Zero-point isotope shift between ²⁰⁵Tl⁷⁸Se and ²⁰⁵Tl⁸⁰Se

The ²Σ⁺ state of ²⁰⁵Tl⁷⁸Se, not rotating and with electron spin ignored, is modelled in cm⁻¹ on the whole line by

H = −0.67184 d²/dx² + V, V = 14680y² + 300y³ + 2500y⁴ − 300y⁵, y = 1 − e⁻ˣ < 1.

Here x = 1.5(r − 2.514) for a bond length r in Å, and the reduced mass 56.4564 u gives the kinetic coefficient K = 0.67184. V was fitted to CCSD(T)/def2-TZVPP energies from 2.33 to 2.83 Å (rms error 1 cm⁻¹ about its unrounded minimum) and made to keep a single well outside that range; the rounded numbers define H.

For ²⁰⁵Tl⁸⁰Se (reduced mass 57.4986 u) V is the same and K = 0.659662. With E(K) the lowest eigenvalue, bound Δ = E(0.67184) − E(0.659662), and the rms spread of r in ²⁰⁵Tl⁷⁸Se. All claims are about this model, not about experiment.

Bounds, including derived ones and any figure marked "at least", are rounded outwards (lower ones down, upper ones up). Percentages of Δ come from the printed bounds, and ⟨V⟩ is the printed upper bound less the kinetic energy.

Sturm's theorem gives V ≥ 14689(y + 3.6×10⁻⁵)² − 0.033, a Morse curve, so at each K used below

E(K) ≥ 1.000036√(14689K) − K/4 − 0.033.

This is 99.1437 for ²⁰⁵Tl⁷⁸Se and 98.2422 for ²⁰⁵Tl⁸⁰Se. The state exp(−px − be⁻ˣ) has kinetic energy Kp/2. For ²⁰⁵Tl⁷⁸Se, p = 147.51 and b = 148 give 49.551559 and ⟨V⟩ ≈ 49.680003, so E ≤ 99.231562, with energy variance 0.03661. For ²⁰⁵Tl⁸⁰Se, p = 148.91 and b = 149.4 give 49.115134 and ⟨V⟩ ≈ 49.213669, so E ≤ 98.328803, with energy variance 0.03255. From V ≥ 14700y² − 1, the next levels are at least 295.6 and 292.9. Temple's inequality subtracts 0.03661/196.37 and 0.03255/194.57, leaving the lower bounds 99.231375 and 98.328635.

Subtracting gives 0.81 ≤ Δ ≤ 0.99 with the Morse bound. But H is linear in K, so E(K) is concave, and the slope Δ/0.012178 lies between those of chords reaching a distance h further out on either side, to fictitious masses. Errors in E are then multiplied by 0.012178/h, while curvature costs more as h grows. With h = 0.1, the Morse formula gives E(0.77184) ≥ 106.2558 and E(0.559662) ≥ 90.4993, so

(106.2558 − 99.231562)/0.1 ≤ Δ/0.012178 ≤ (98.328803 − 90.4993)/0.1, or 0.855 ≤ Δ ≤ 0.954.

The table repeats this with three grades of bound on E, each also calculated at the fictitious masses. The last multiplies the trial state by a sextic in y (4 ms per mass), which gives [99.2314916, 99.2314917] and [98.3287438, 98.3287439] for the two real ones.

Δ from | Morse | Temple | Temple, 7 functions
subtraction | [0.81, 0.99] | [0.90257, 0.90293] | [0.9027477, 0.9027479]
h = 0.3 | [0.81, 1.05] | [0.81, 1.05] | [0.81, 1.05]
h = 0.1 | [0.855, 0.954] | [0.867, 0.945] | [0.867, 0.945]
h = 0.03 | [0.851, 0.952] | [0.888, 0.918] | [0.888, 0.918]
h = 0.007 | [0.74, 1.06] | [0.895, 0.910] | [0.896, 0.910]
h = 0.001 | [−0.2, 2.0] | [0.895, 0.910] | [0.8982, 0.9073]

With the Morse bound, chords at h = 0.1 narrow the width from 20% of Δ to 11%. With Temple's, subtraction (0.040% of Δ) beats the best chords (1.7%, at h = 0.007). With 7 functions, subtraction (2.2×10⁻⁵% of Δ) beats the best chords (1.0%, at h = 0.001). The table's best ends give 0.9027477 ≤ Δ ≤ 0.9027479 cm⁻¹. The harmonic rule √14680·(√0.67184 − √0.659662) = 0.90419 is too high by at least 0.0014; less the Morse term 0.012178/4 it is 0.90115, too low by at least 0.0015.

The slope dE/dK is ⟨−d²/dx²⟩. Chords to K = 0.67184 ± 0.0007, with 11 functions, put it between 73.772 and 73.811, so Heisenberg's inequality gives Var x ≥ 1/(4·73.811). In the other direction, the sum rule Σₙ(Eₙ − E₀)|x₀ₙ|² = 0.67184 gives Var x ≤ 0.67184/(E₁ − E₀). From V ≥ 14700y² − 1, E₂ ≥ 491, and Lehmann's method with 10 functions proves E₁ − E₀ ≥ 197.657. Dividing by the scale 1.5 Å⁻¹, the rms spread of r in ²⁰⁵Tl⁷⁸Se lies in [3.8798, 3.8868] pm. A grid solution has 3.8836 pm, with 0.33% of the sum rule beyond n = 1 (both uncertified). The harmonic value 3.87729 pm is too low by at least 0.0025 pm.

Gaps and ratios use the printed bounds unless stated. Intermediate decimals and uncertified values are each rounded from full precision, but the Morse term is subtracted from the harmonic rule as printed.